Necessary and sufficient conditions for the finite-range well (1 − r)²/r to bind

In the continuum in three dimensions, H = −∇² − g v(r) (ħ = 1, mass ½), with v(r) = (1 − r)²/r for r < 1 and v = 0 beyond. For angular momenta ℓ = 0, 1, 3, 4, 6, 7 and 10, bound the coupling at which the first bound state appears.

Bounds and their coefficients are rounded outwards (lower bounds down, sufficient couplings up). The table of lower bounds and the errors come from the printed numbers.

With t = ln r and λ = ℓ + ½, a sector binds exactly when some w(t), which stands for √r times the radial function, has ∫(w′² + λ²w²) dt < g∫q w² dt, where q = r²v. Hölder's inequality and the sharp Sobolev inequality on the line then require g^p I(p) ≥ C(2λ)^(2p−1), with I(p) = ∫q^p dt and C = p^p Γ(p)²/((p − 1)^(p−1) Γ(2p)) (Glaser–Martin–Grosse–Thirring). p = 1 is Bargmann's condition.

I(1) = ∫₀¹ [1 − 2r + r²] dr = 1 − 1 + 1/3 = 1/3 ≈ 0.333333, so g ≥ 6λ
I(5/4) ≈ 0.181614, so g ≥ 10.093λ^(6/5)
I(3/2) ≈ 0.101587, so g ≥ 11.729λ^(4/3)
I(2) = ∫₀¹ [r − 4r² + 6r³ − 4r⁴ + r⁵] dr = 1/2 − 4/3 + 3/2 − 4/5 + 1/6 = 1/30 ≈ 0.0333333, so g ≥ 12.649λ^(3/2)
I(3) = ∫₀¹ [r² − 6r³ + 15r⁴ − 20r⁵ + 15r⁶ − 6r⁷ + r⁸] dr = 1/3 − 3/2 + 3 − 10/3 + 15/7 − 3/4 + 1/9 = 1/252 ≈ 0.00396825, so g ≥ 12.196λ^(5/3)
I(4) = ∫₀¹ [r³ − 8r⁴ + 28r⁵ − 56r⁶ + 70r⁷ − 56r⁸ + 28r⁹ − 8r¹⁰ + r¹¹] dr = 1/4 − 8/5 + 14/3 − 8 + 35/4 − 56/9 + 14/5 − 8/11 + 1/12 = 1/1980 ≈ 0.000505051, so g ≥ 11.446λ^(7/4)
I(6) = ∫₀¹ [r⁵ − 12r⁶ + 66r⁷ − 220r⁸ + 495r⁹ − 792r¹⁰ + 924r¹¹ − 792r¹² + 495r¹³ − 220r¹⁴ + 66r¹⁵ − 12r¹⁶ + r¹⁷] dr = 1/6 − 12/7 + 33/4 − 220/9 + 99/2 − 72 + 77 − 792/13 + 495/14 − 44/3 + 33/8 − 12/17 + 1/18 = 1/111384 ≈ 8.97795×10⁻⁶, so g ≥ 10.349λ^(11/6)
p → ∞ is Hardy's bound. q peaks at r ≈ 0.333, where dq/dr = 1 − 4r + 3r² vanishes, and q ≤ 4/27 gives g ≥ 27λ²/4.

The resulting lower bounds on g are:
ℓ | p = 1 | 5/4 | 3/2 | 2 | 3 | 4 | 6 | ∞
0 | 3.00 | 4.39 | 4.65 | 4.47 | 3.84 | 3.40 | 2.90 | 1.68
1 | 9.00 | 16.4 | 20.1 | 23.2 | 23.97 | 23.2 | 21.7 | 15.1
3 | 21.0 | 45.3 | 62.3 | 82.8 | 98.4 | 102.5 | 102.88 | 82.6
4 | 27.0 | 61.3 | 87.1 | 120 | 149 | 159.1 | 163.10 | 136
6 | 39.0 | 95.3 | 142 | 209 | 276 | 302 | 320.0 | 285
7 | 45.0 | 113 | 172 | 259 | 350 | 389 | 416.0 | 379
10 | 63.0 | 169 | 269 | 430 | 614 | 701 | 771 | 744

As v never rises, the s wave also needs √g ∫√v dr ≥ π/2 (Calogero–Cohn), and ∫√v dr ≈ 1.33333 gives g ≥ 1.38.

Any trial w gives a sufficient coupling, the left side's integral over the right's. Calogero's has a kink at r = R, and the Sobolev optimizers are smooth.
ℓ = 0: √min(r/R, R/r) with R = 0.25 gives 1/0.17600, or 5.69. √sech(ln(r/0.23)) gives (3π/8)/0.246061, or 4.788.
ℓ = 1: min(r/R, R/r)^(3/2) with R = 0.3 gives 3/0.086507, or 34.7. sech²(3 ln(r/0.25)/4) gives (24/5)/0.195019, or 24.62.
ℓ = 3: min(r/R, R/r)^(7/2) with R = 0.32 gives 7/0.041081, or 171. sech³(7 ln(r/0.3)/6) gives (64/5)/0.122474, or 104.52.
ℓ = 4: min(r/R, R/r)^(9/2) with R = 0.33 gives 9/0.032320, or 279. sech⁵(9 ln(r/0.3)/10) gives (1536/77)/0.121570, or 164.09.
ℓ = 6: min(r/R, R/r)^(13/2) with R = 0.33 gives 13/0.022591, or 576. sech⁸(13 ln(r/0.3)/16) gives (32768/935)/0.107960, or 324.63.
ℓ = 7: min(r/R, R/r)^(15/2) with R = 0.33 gives 15/0.019622, or 765. sech⁸(15 ln(r/0.31)/16) gives (98304/2431)/0.0952055, or 424.75.
ℓ = 10: min(r/R, R/r)^(21/2) with R = 0.33 gives 21/0.014061, or 1494. sech⁸(21 ln(r/0.32)/16) gives (688128/12155)/0.0698247, or 810.8.

A validated node count gives the true thresholds, and relative errors are measured from the middle of its interval. The table has them for the better upper bound and for the best finite p above. Its last columns share out the latter's loss, unless that is negligible, between the two inequalities, in the true state (uncertified).
ℓ | between | upper bound's error | p | its error | Hölder's share | Sobolev's
0 | 4.7638 and 4.7639 | 0.51% | 3/2 | 2.4% | 83% | 17%
1 | 24.414 and 24.415 | 0.84% | 3 | 1.8% | 73% | 27%
3 | 103.870 and 103.871 | 0.63% | 6 | 0.95% | 60% | 40%
4 | 163.765 and 163.766 | 0.20% | 6 | 0.41% | 70% | 30%
6 | 324.003 and 324.004 | 0.19% | 6 | 1.2% | 60% | 40%
7 | 424.361 and 424.362 | 0.092% | 6 | 2.0% | 57% | 43%
10 | 806.41 and 806.42 | 0.54% | 6 | 4.4% | 54% | 46%